Two unequal rooms joined by two doors

The hard box 0 < x < 4, 0 < y < 3 has a thin hard wall at x = 3, open for 0 < y < 1 and 2 < y < 3. Bound the lowest levels of the continuum −∇².

Bounds, including those on the lowest level's shift, are rounded outwards (lower ones down, upper ones up). Gaps, percentages and the shift come from the printed numbers.

Without the wall, the first levels are 25π²/144 = 1.713 and 13π²/36 = 3.564. With the doors shut, the first is 2π²/9 = 2.193245. At energy E, the mode sin qy with q = mπ/3 has κ = √(q² − E), and with unit value at the wall and zero at both ends, its slope drops there by D = κ(coth 3κ + coth κ).

Weinstein's method lowers the levels by relaxing ψ = 0 on the wall to the single condition ∫gψ dy = 0. Take g = 12 on (1, 1.25), 7 on (1.25, 1.75) and 12 on (1.75, 2), so that G = ∫g sin qy dy = [12 cos(q) − 5 cos(5q/4) + 5 cos(7q/4) − 12 cos(2q)]/q. At E = 2.13:

m | κ | D | G | G²/D ≤
1 | 1.016552i | −10.397 | 8.9876 | −7.769
3 | 2.782 | 5.5854 | −5.3886 | 5.199
5 | 5.028 | 10.06 | 0.447 | 0.020
7 | 7.184 | 14.37 | 2.955 | 0.608
9 | 9.311 | 18.62 | −3.297 | 0.584
11 | 11.426 | 22.85 | 1.266 | 0.071
13 | 13.535 | 27.07 | 1.072 | 0.043
15 | 15.64 | 31.28 | −1.978 | 0.126
17 | 17.74 | 35.48 | 1.217 | 0.042
19 | 19.843 | 39.69 | 0.118 | 0.001

The modes that the table skips have G = 0. The later terms add at most 0.076, for a total of at most −0.999. A negative total means that the constraint removes the one level below E, so λ₁ ≥ 2.13. From above, let ψ solve −∇²ψ = Eψ in each room. Across the doors it is piecewise linear, with 0 at the ends and 1 at 0.5 and 1 at 2.5. Its transform is F = [4 sin(q/2) − 2 sin(q) − 2 sin(2q) + 4 sin(5q/2)]/q². At E = 2.16:

m | κ | D | F | F²D ≤
1 | 1.031202i | −20.855 | 0.4887 | −4.980
3 | 2.7766 | 5.5748 | 0.81057 | 3.663
5 | 5.025 | 10.05 | 0.2723 | 0.746
7 | 7.182 | 14.36 | −0.139 | 0.278
9 | 9.309 | 18.62 | −0.0901 | 0.152
11 | 11.425 | 22.85 | −0.004 | 0.001
13 | 13.534 | 27.07 | 0.003 | 0.001
15 | 15.64 | 31.28 | 0.032 | 0.033
17 | 17.74 | 35.48 | 0.0236 | 0.020
19 | 19.84 | 39.68 | −0.019 | 0.015

The modes that the table skips have F = 0. The later terms add at most 0.042, for a total of at most −0.029. This has the sign of ∫|∇ψ|² − Eψ², so λ₁ ≤ 2.16. With several functions of each kind the sums become matrices, whose negative eigenvalues count the levels. The first row below starts afresh, with a constant g on each piece of wall and a single hat function in each door, and later rows subdivide these, most finely near the wall's tips.

functions g, ψ | λ₁ | λ₂ | λ₃ | λ₄ | λ₁'s gap/shift | time
1, 2 | 2.133 to 2.160 | 5.00 to 5.31 | 5.14 to 5.36 | 6.85 to 8.10 | 53% | 0.1 s
4, 4 | 2.137 to 2.150 | 5.176 to 5.250 | 5.285 to 5.329 | 7.71 to 7.94 | 26% | 0.1 s
8, 10 | 2.1407 to 2.1438 | 5.198 to 5.217 | 5.301 to 5.312 | 7.796 to 7.849 | 6.1% | 0.2 s
18, 24 | 2.14206 to 2.14230 | 5.206 to 5.208 | 5.305 to 5.307 | 7.819 to 7.824 | 0.47% | 0.3 s

The shift of λ₁ from the shut room is 0.05094 to 0.05119, and the table divides by the first. That is 11% of what removing the wall would give, with 67% of it open.